Young-diagram inequalities for the SU(5) trimerized chain

For each n ∈ ℤ, the sites aₙ, bₙ and cₙ have five states (colours), P swaps two sites, and

H = Σₙ [2 [P(aₙ, bₙ) + P(bₙ, cₙ)] + 3 P(cₙ, aₙ₊₁)].

Bound the ground-state energy per cell, e, in exact rationals.

Bounds and percentage ranges are rounded outwards (lower ends down, upper ends up), but values after ≈ are rounded to the nearest. The gap and percentages come from the printed bounds.

Averaged over n, let x = ⟨P(aₙ, bₙ) + P(bₙ, cₙ)⟩/2 and y = ⟨P(cₙ, aₙ₊₁)⟩, so that e = 4x + 3y. A block here is two groups of sites, with one coupling inside each and one between them. The sum P(A) of all swaps in a group equals Σ(column − row) over the boxes of its Young diagram, which has at most five rows and is written by row lengths. The swaps across are P(A; B) = P(A ∪ B) − P(A) − P(B), and α⊗β → γ gives the diagrams of A, B and A ∪ B. A block's lowest level, averaged over its images under the lattice's symmetries, is a linear inequality on the means, and a linear program combines these.

Single bonds give x ≥ −1 and y ≥ −1, so e ≥ −4 − 3 = −7. Such blocks of three, four, five or six gain nothing in x and y alone.

Bring in the uncoupled p = ⟨P(bₙ, aₙ₊₁) + P(cₙ, bₙ₊₁)⟩/2 and q = ⟨P(aₙ, aₙ₊₁) + P(cₙ, cₙ₊₁)⟩/2, which must cancel in the end:
- 2P(b₁, a₂; c₁) − P(b₁, a₂) is least for [11]⊗[1] → [111], at 2(−3 + 1) − (−1) = −3, tied with [2]⊗[1] → [21], so 2x + 2y − p ≥ −3.
- P(a₁, b₁, c₁, b₂, a₃; a₂) is least for [2111]⊗[1] → [21111], at −9 + 5 = −4, so x + y + p + 2q ≥ −4.
- 2P(a₁, a₂; b₁) − P(a₁, a₂) is least for [11]⊗[1] → [111], at 2(−3 + 1) − (−1) = −3, tied with [2]⊗[1] → [21], so 2x + 2p − q ≥ −3.
Then e = (4/3)(2x + 2y − p) + (4/15)(x + y + p + 2q) + (8/15)(2x + 2p − q) + (1/15)y ≥ −4 − 16/15 − 8/5 − 1/15 = −101/15 ≈ −6.7333. An optimal point is x = −14/15, y = −1, p = −13/15, q = −3/5.

Bring in the uncoupled r = ⟨P(aₙ, cₙ)⟩ and t = ⟨P(aₙ, bₙ₊₁) + P(bₙ, cₙ₊₁)⟩/2, which must cancel in the end:
- 3P(a₁, a₂, b₂; c₁) − P(a₁, a₂, b₂) is least for [111]⊗[1] → [1111], at 3(−6 + 3) − (−3) = −6, tied with [21]⊗[1] → [211] and [3]⊗[1] → [31], so −x + 3y + 3p − q + 3r − t ≥ −6.
- P(b₁, c₁, b₂, a₃; a₂, c₂) − P(a₂, c₂) is least for [1111]⊗[2] → [21111], at (−9 + 6 − 1) − 1 = −5, tied with [211]⊗[11] → [21111], [211]⊗[2] → [2211] and [22]⊗[2] → [222], so 2x + 2y + p + 2q − r + t ≥ −5.
- 2P(a₁, c₁; b₁) − P(a₁, c₁) is least for [11]⊗[1] → [111], at 2(−3 + 1) − (−1) = −3, tied with [2]⊗[1] → [21], so 4x − r ≥ −3.
Then e = (24/23)(2x + 2y − p) + (4/23)(−x + 3y + 3p − q + 3r − t) + (4/23)(2x + 2y + p + 2q − r + t) + (4/23)(2x + 2p − q) + (8/23)(4x − r) + (1/23)y ≥ −72/23 − 24/23 − 20/23 − 12/23 − 24/23 − 1/23 = −153/23 ≈ −6.6522. An optimal point is x = −21/23, y = −1, p = −19/23, q = −11/23, r = −15/23, t = −1/23.

All two-group blocks of up to six among seven consecutive sites (ordered a₁, b₁, c₁, a₂, …), with 12 unknowns, give e ≥ −53/8 = −6.625 from 6 inequalities, a separate certificate that is not printed. The uncoupled p, q, r and t were picked with hindsight, by trying subsets of the means in this program's certificate.

From above, take products of antisymmetrized blocks. A swap is −1 inside one, and between blocks its mean is the chance of equal colours. Periods of 1, 2, 3 and 4 cells were searched.
- Single sites, repeated every cell: give colour 1 to a₁, colour 2 to b₁ and colour 3 to c₁. Then x = 0 and y = 0, so e ≤ 0.
- Pairs, repeated every four cells: antisymmetrize a₁b₁ in colours {1, 2}, c₁a₂ in colours {3, 4}, b₂c₂ in colours {1, 2}, a₃b₃ in colours {3, 4}, c₃a₄ in colours {1, 2} and b₄c₄ in colours {3, 4}. Then x = (−4×1 + 4×0)/8 = −1/2 and y = (−2×1 + 2×0)/4 = −1/2, so e ≤ −7/2 = −3.5.
- Up to five sites, repeated every three cells: antisymmetrize b₁c₁a₂b₂ in colours {1, 2, 3, 4} and c₂a₃b₃c₃a₄ in a singlet. Then x = (2×1/5 − 4×1)/6 = −3/5 and y = −1, so e ≤ −27/5 = −5.4.

Numerically, weighted clusters of 7 sites certify e ≥ −6.462 (0.2 s for the best cluster tried), and a matrix-product state of bond dimension 32 certifies e ≤ −6.111 (12 s). The gap between the rational bounds −53/8 (from all two-group blocks) and −27/5 is 1.23, about 16% of the best upper bound's depth below the infinite-temperature energy of 1.4. By the numerical bounds, the rational lower bound's own error is 13 to 42% of that gap.

The matrix-product state has x = −0.831, y = −0.930, p = −0.576, q = −0.084, r = −0.386 and t = 0.218 (uncertified).